When does the tail 1/r⁶ + 1/r¹⁰ outside a hard core first bind in four dimensions, ℓ = 0? Pointwise and averaged bounds

Take H = −∇² − g v(r) (ħ = 1, mass ½) in the continuum in four dimensions, with v(r) = 1/r⁶ + 1/r¹⁰ outside a hard core at r = 1, where the wavefunction vanishes. Bound states with ℓ = 0 appear at g = g₁, g₂, …. Write the radial function at zero energy as f/r², and bound g₁ by iterating from f₀ = 1 − 1/r. Compare the start 1 − 1/r⁴, and the case of ℓ = 1.

Bounds are rounded outwards (lower ones down, upper ones up), and Temple's parameter ρ is rounded down. Errors and gaps come from the printed numbers.

Let h = Gf be the bounded solution of −h″ + h′/r = v f with h(1) = 0. G has a positive kernel and eigenvalues 1/gⱼ, so g₁ lies between the extremes of f/Gf for any positive f (Collatz–Wielandt). Put fₙ₊₁ = Gfₙ.

v f₀ = 1/r⁶ − 1/r⁷ + 1/r¹⁰ − 1/r¹¹
f₁ = 859/55440 − 1/(24r⁴) + 1/(35r⁵) − 1/(80r⁸) + 1/(99r⁹)
f₀/f₁ has an interior minimum just above 27.9 at r ≈ 1.2, and has its maximum 1/(859/55440) = 55440/859 ≈ 64.540 at r = ∞. Then f₂, f₃ and f₄ are found in the same way, but not written out.

G is symmetric, so aᵢ₊ⱼ = ∫₁^∞ v fᵢ fⱼ dr/r depends only on i + j, and each aₖ/aₖ₊₁ is a Rayleigh quotient above g₁.
a₀ = 1/6 − 2/7 + 1/8 + 1/10 − 2/11 + 1/12 = 23/3080 ≈ 0.007467532
a₁ = 48799/202771800 ≈ 0.0002406597, a₀/a₁ = 1514205/48799 ≈ 31.02943
a₂ ≈ 7.8473353×10⁻⁶, a₁/a₂ ≈ 30.66770
a₃ ≈ 2.5649918×10⁻⁷, a₂/a₃ ≈ 30.59400
a₄ ≈ 8.3886263×10⁻⁹, a₃/a₄ ≈ 30.57702

Temple's inequality needs a number ρ ≤ g₂. Here Tr G = ∫₁^∞ r v (1 − 1/r²) dr/2 = 13/240 ≈ 0.054167, so g₁ ≤ a₁/a₂ ≤ 30.67 gives g₂ ≥ 1/(13/240 − 1/30.67) ≥ 46.3. With ρ = 46.3, g₁ ≥ (ρaₖ₊₁ − aₖ)/(ρaₖ₊₂ − aₖ₊₁) if the numerator is positive, and k = 0 gives about 0.00367501/0.000122672. The row for fₙ gives the extremes of fₙ₋₁/fₙ, and then Temple's lower and Rayleigh's upper bound from the unrounded moments up to a₂ₙ, each pair with its relative gap.

iterate | least ratio | greatest | gap/g₁ | Temple | Rayleigh | gap/g₁
f₁ | 27.9 | 64.6 | 120% | 29.95 | 30.668 | 2.3%
f₂ | 29.66 | 33.0 | 11% | 30.544 | 30.5771 | 0.11%
f₃ | 30.27 | 31.01 | 2.4% | 30.5698 | 30.57187 | 0.0068%
f₄ | 30.489 | 30.670 | 0.59% | 30.57141 | 30.571544 | 0.00044%

A validated node count gives 30.5715218 < g₁ < 30.5715219, and g₂ ≈ 120.6. Measured from the middle of that interval, the last step divided the least ratio's error by 3.7 and Rayleigh's by 16. Knowing g₂ ≥ 120 would raise Temple's bound at f₂ to 30.57121, and cut its error from 0.090% to 0.0010%.

Starting instead from f₀ = 1 − 1/r⁴:
v f₀ = 1/r⁶ − 1/r¹⁴
f₁ = 1/28 − 1/(24r⁴) + 1/(168r¹²)
f₀/f₁ has its minimum 1/(1/28) = 28 at r = ∞, and has its maximum, from the slopes, 4/(2/21) = 42 at r = 1. Indeed f₀ − 28f₁ = z⁴(1 − z⁸)/6 ≥ 0, with z = 1/r.
v f₁ = 1/(28r⁶) − 1/(168r¹⁰) − 1/(24r¹⁴) + 1/(168r¹⁸) + 1/(168r²²)
f₂ = 3193/2661120 − 1/(672r⁴) + 1/(13440r⁸) + 1/(4032r¹²) − 1/(48384r¹⁶) − 1/(73920r²⁰)
f₁/f₂ has its minimum (1/28)/(3193/2661120) = 95040/3193 ≈ 29.765 at r = ∞, and has its maximum, from the slopes, (2/21)/(31/10395) = 990/31 ≈ 31.935 at r = 1. Indeed f₁ − (95040/3193)f₂ = z⁴(1 − z⁴)(1409 + 221z⁴ − 546z⁸ − 216z¹²)/536424 ≥ 0, with z = 1/r.
a₀ = 1/6 − 1/10 − 1/14 + 1/18 = 16/315 ≈ 0.05079365
a₁ = 1/168 − 1/240 − 1/392 + 1/378 − 1/4368 = 142/85995 ≈ 0.001651259, a₀/a₁ = 2184/71 ≈ 30.76056
a₂ = 2602/48243195 ≈ 0.00005393507, a₁/a₂ = 39831/1301 ≈ 30.61568
So a₁/a₂ gives g₁ ≤ 30.616, an error of 0.15% instead of 0.32%, and f₁/f₂ lies between 29.76 and 32.0, a gap of 7.3% instead of 11%.

For ℓ = 1, the radial function is f/r³, −h″ + 3h′/r = v f with h(1) = 0, and aᵢ₊ⱼ = ∫₁^∞ v fᵢ fⱼ dr/r³. From f₀ = 1 − 1/r:
v f₀ = 1/r⁶ − 1/r⁷ + 1/r¹⁰ − 1/r¹¹
f₁ = 17/1560 − 1/(32r⁴) + 1/(45r⁵) − 1/(96r⁸) + 1/(117r⁹)
f₀/f₁ has an interior minimum just above 41.7 at r ≈ 1.2, and has its maximum 1/(17/1560) = 1560/17 ≈ 91.765 at r = ∞. Then f₂ is found in the same way, but not written out.
a₀ = 1/8 − 2/9 + 1/10 + 1/12 − 2/13 + 1/14 = 121/32760 ≈ 0.003693529
a₁ = 321311/3822698880 ≈ 0.00008405344, a₀/a₁ = 14119248/321311 ≈ 43.94262
a₂ ≈ 1.92116863×10⁻⁶, a₁/a₂ ≈ 43.75120
a₃ ≈ 4.39508933×10⁻⁸, a₂/a₃ ≈ 43.71171
a₄ ≈ 1.00568994×10⁻⁹, a₃/a₄ ≈ 43.70223
Tr G² = 3/5120 ≈ 0.00058594 and g₁ ≤ a₁/a₂ ≤ 43.76 allow ρ = 125. Temple's quotient at f₂ is about (3.57269×10⁻⁶)/(8.17603×10⁻⁸), so the moments give 43.6971 ≤ g₁ ≤ 43.7023, while f₁/f₂ lies between 43.17 and 47.0. These gaps are 0.012% and 8.8% of the node count's g₁ ≈ 43.70.